Bounds on the spread of a 9a′ hole in HSP

HSP lies in the yz plane, with z pointing from S to P and H on the +y side. It has S–H = 1.39 Å, S–P = 1.99 Å and ∠HSP = 108°. Ĥ is the Coulomb Hamiltonian of 12 electrons (20 more are frozen) in 9 orbitals: 9a′² 10a′² 11a′² 12a′² 3a″² 13a′² of Hartree–Fock (RHF) in cc-pVDZ, and the 3 virtual combinations closest to the STO-3G space. Its rounded integrals define a finite-basis problem, not the continuum one. Energies are in eV, with totals counted from E(RHF) = −738.797 Eh. The Fock levels are 9a′ −27.85 (71% on S), 10a′ −19.92 (55% on P), 11a′ −14.99 (55% on S), 12a′ −12.19 (51% on S), 3a″ −11.67 (85% on S), 13a′ −8.19 (89% on P), 4a″ 2.51 (85% on P), 14a′ 9.05 (52% on P) and 15a′ 10.08 (50% on S). Percentages are uncertified weights of orbitals on atoms and, below, of vectors in excitations i → a of the RHF determinant (only the largest are listed).

ψ is the lowest of 1316 ¹A′ states (in Cs). An electron is suddenly removed from 9a′. Bound the probability F(t) that the ion is left less than t above ψ, from k Lanczos steps on the normalized hole state. Their diagonal and off-diagonal elements a_k and b_k are fixed by its first 2k energy moments (ψ comes from an untimed, verified diagonalization). Bounds are rounded outwards. Widths are taken from the printed bounds; other table entries, intermediate steps and diagnostics use unrounded values.

The 9a′ spin orbital has occupation 0.9969, and its hole spreads over 3080 ²A′ states with mean a₁ = 28.059, against Koopmans' 27.85. The variance, b₁² = 4.944², is 15% 9a′ 12a′ → 14a′, 13% 9a′ 11a′ → 15a′ and 9.8% 10a′ 3a″ → 4a″. By Cantelli, F(20) ≤ 4.944²/(4.944² + 8.059²) ≈ 0.274 and F(44) ≥ 15.941²/(4.944² + 15.941²) ≈ 0.912.

With a₂ = 39.672 and b₂ = 11.707, the orthonormal polynomials at t = 32 are p₁ = 3.941/4.944 = 0.7971 and p₂ = (−7.672×0.7971 − 4.944)/11.707 = −0.9447. So a line at 32 can hold at most 1/(1 + 0.7971² + 0.9447²) ≈ 0.396. It does so when the Lanczos matrix is extended to 3×3 with the diagonal element 32 − 11.707×0.7971/(−0.9447) ≈ 41.9, which gives the rounded weights 0.5861 at 24.6, 0.3956 at 32 and 0.0183 at 53. By the Chebyshev–Markov–Stieltjes inequalities, its weight below t, without and with that line, encloses the true one: F(32) is in [0.585, 0.982]. No gap is needed.

The chain goes on with (a, b) = (44.8, 17.1), (52.4, 22.0), …, and 32 steps take 310 ms. The table bounds F(t), and its last row the most that any cell of a fine partition of the energy axis can hold:
t | k = 1 | k = 2 | k = 4 | k = 8 | k = 16 | k = 32
20 | [0, 0.274] | [0, 0.111] | [0, 0.062] | [0, 0.042] | [0.001, 0.026] | [0.003, 0.012]
24 | [0, 0.598] | [0, 0.470] | [0, 0.448] | [0.002, 0.377] | [0.012, 0.306] | [0.041, 0.237]
26 | [0, 0.853] | [0, 0.850] | [0.019, 0.779] | [0.048, 0.719] | [0.095, 0.642] | [0.166, 0.512]
28 | [0, 1] | [0.099, 0.956] | [0.184, 0.923] | [0.267, 0.886] | [0.345, 0.846] | [0.469, 0.792]
30 | [0.133, 1] | [0.387, 0.972] | [0.431, 0.961] | [0.519, 0.938] | [0.616, 0.907] | [0.703, 0.866]
32 | [0.388, 1] | [0.585, 0.982] | [0.627, 0.973] | [0.703, 0.955] | [0.764, 0.935] | [0.807, 0.916]
36 | [0.720, 1] | [0.770, 0.996] | [0.825, 0.986] | [0.860, 0.976] | [0.885, 0.967] | [0.909, 0.955]
44 | [0.912, 1] | [0.916, 1] | [0.939, 0.999] | [0.954, 0.996] | [0.963, 0.993] | [0.971, 0.988]
any one line | ≤ 1 | ≤ 0.93 | ≤ 0.80 | ≤ 0.69 | ≤ 0.58 | ≤ 0.46

Diagonalization (uncertified) finds the main lines 0.081 at 23.66 (11% 3a″² → 14a′), 0.083 at 24.88 (17% 10a′ 3a″ → 4a″), 0.15 at 26.80 (16% 11a′ 3a″ 13a′ → 4a″ 15a′) and 0.18 at 27.02 (17% 9a′ hole). The widest interval left, at t = 26, is 0.80 eV from the line at 26.80. At k = 32, the moments prove that no state of the ion holds half of the 9a′ hole, so the orbital picture fails for it.

For each hole, the same bounds on F at a window's two ends bound the weight in it:
hole | occupation | a₁ | b₁ | k | heaviest Ritz line | window | weight in it
9a′ | 0.997 | 28.06 | 4.94 | 32 | 0.448 at 27.17 | 25 to 29 | [0.274, 0.733]
10a′ | 0.991 | 20.13 | 4.44 | 32 | 0.545 at 19.29 | 17 to 21 | [0.492, 0.760]
11a′ | 0.989 | 15.40 | 4.55 | 32 | 0.677 at 14.07 | 12 to 16 | [0.824, 0.875]
12a′ | 0.988 | 12.49 | 4.19 | 32 | 0.847 at 11.57 | 10 to 14 | [0.940, 0.952]
3a″ | 0.983 | 12.05 | 3.87 | 32 | 0.942 at 11.25 | 9 to 13 | [0.946, 0.950]
13a′ | 0.992 | 8.08 | 3.37 | 32 | 0.941 at 7.38 | 5 to 9 | [0.940, 0.941]